Certified correlations of the spin-½ Heisenberg chain with four-spin exchange

Each site n ∈ ℤ has a spin Sₙ of length ½ (ħ = 1), and

H = Σₙ [Sₙ·Sₙ₊₁ − 0.4 (Sₙ·Sₙ₊₁)(Sₙ₊₂·Sₙ₊₃)].

Bound the mean of O = Sₙ·Sₙ₊₃, averaged over n, in every ground state, and then other correlations.

Bounds, including those on probabilities, are rounded outwards (lower ones down, upper ones up). Widths and probabilities come from the printed bounds.

The spectrum of O runs from −0.75 to 0.25. A matrix-product state of bond dimension χ = 48 has energy at most U = −0.5483 per site. A ground state of H is a trial state for H + tΣₙO, so if that operator's energy is at least L(t), then t⟨O⟩ ≥ L(t) − U.

For t = 0.5, that operator is the sum of the translates of

K = 0.28 S₁·S₂ + 0.22 S₂·S₃ + 0.22 S₃·S₄ + 0.28 S₄·S₅ − 0.2 (S₁·S₂)(S₃·S₄) − 0.2 (S₂·S₃)(S₄·S₅) + 0.25 S₁·S₄ + 0.25 S₂·S₅.

The sectors of K begin at −0.725 for total spin ½, −0.199 for 3/2 and 0.35 for 5/2. So ⟨O⟩ ≥ (−0.725 + 0.5483)/0.5 ≥ −0.354.

For t = −0.5, take

K = 0.1 S₁·S₂ + 0.4 S₂·S₃ + 0.4 S₃·S₄ + 0.1 S₄·S₅ − 0.2 (S₁·S₂)(S₃·S₄) − 0.2 (S₂·S₃)(S₄·S₅) − 0.25 S₁·S₄ − 0.25 S₂·S₅.

The sectors of K begin at −0.5171 for total spin ½, −0.4 for 3/2 and 0.1 for 5/2. So ⟨O⟩ ≤ (−0.518 + 0.5483)/(−0.5) ≤ −0.060.

Averaged over translations, any state's density matrix on S₁…S₉ has equal marginals on its first and last eight spins. Minimizing the energy over all such matrices, at round values of t picked with hindsight from the optimization below, gives:

t | L(t) | ⟨O⟩
−1 | −0.544 | ≤ −0.004
−0.5 | −0.508 | ≤ −0.080
−0.2 | −0.5368 | ≤ −0.057
0.2 | −0.5968 | ≥ −0.243
0.5 | −0.660 | ≥ −0.224
1 | −0.802 | ≥ −0.254

With t optimized for each side, and shown rounded, the interval closes as follows. Each row rests on separate certificates, which are not printed. Widths are fractions of the operator's spectral range.

cluster | L(0) | best t (lower, upper) | ⟨O⟩ | width | time
S₁…S₄ | −0.67501 | 2.215, −0.361 | −0.558 to −0.037 | 52% | 0.03 s
S₁…S₅ | −0.594 | 0.537, −0.505 | −0.353 to −0.076 | 28% | 0.04 s
S₁…S₆ | −0.594 | 0.537, −0.51 | −0.353 to −0.077 | 28% | 0.05 s
S₁…S₇ | −0.573 | 0.51, −0.576 | −0.258 to −0.079 | 18% | 0.06 s
S₁…S₈ | −0.573 | 0.51, −0.576 | −0.258 to −0.079 | 18% | 0.1 s
S₁…S₉ | −0.564 | 0.41, −0.47 | −0.222 to −0.082 | 14% | 0.3 s

Without any U, S₁…S₉ allows −0.501 to 0.25; with U = −0.27499 (χ = 1), −0.444 to 0.239; with U = −0.52 (χ = 2), −0.274 to −0.032; with U = −0.5453 (χ = 4), −0.229 to −0.076.

The same method bounds other means. The last two columns, from the density matrix that gives L(0) and from the trial state, are uncertified.

operator | spectral range | proved on S₁…S₉ | width | at L(0) | trial state
Sₙ·Sₙ₊₁ | 1 | −0.452 to −0.427 | 2.5% | −0.450 | −0.441
(Sₙ·Sₙ₊₁)(Sₙ₊₂·Sₙ₊₃) | 0.75 | 0.253 to 0.302 | 6.5% | 0.285 | 0.268
Sₙ·Sₙ₊₂ | 1 | 0.110 to 0.214 | 10% | 0.173 | 0.165
Sₙ·Sₙ₊₃ | 1 | −0.222 to −0.082 | 14% | −0.149 | −0.128
Sₙ·Sₙ₊₄ | 1 | 0.036 to 0.178 | 14% | 0.112 | 0.089
Sₙ·Sₙ₊₅ | 1 | −0.223 to −0.037 | 19% | −0.123 | −0.079
Sₙ·Sₙ₊₆ | 1 | 0.010 to 0.178 | 17% | 0.112 | 0.061
Sₙ·Sₙ₊₇ | 1 | −0.222 to 0.002 | 22% | −0.149 | −0.056

These averages over n have consequences. The spins Sₙ and Sₙ₊₁ are entangled for at least some n, as −0.427 < −0.25, the limit for separable states, and form a singlet with mean probability 67.7 to 70.2%. The sign of ⟨Sₙ·Sₙ₊₇⟩ stays open.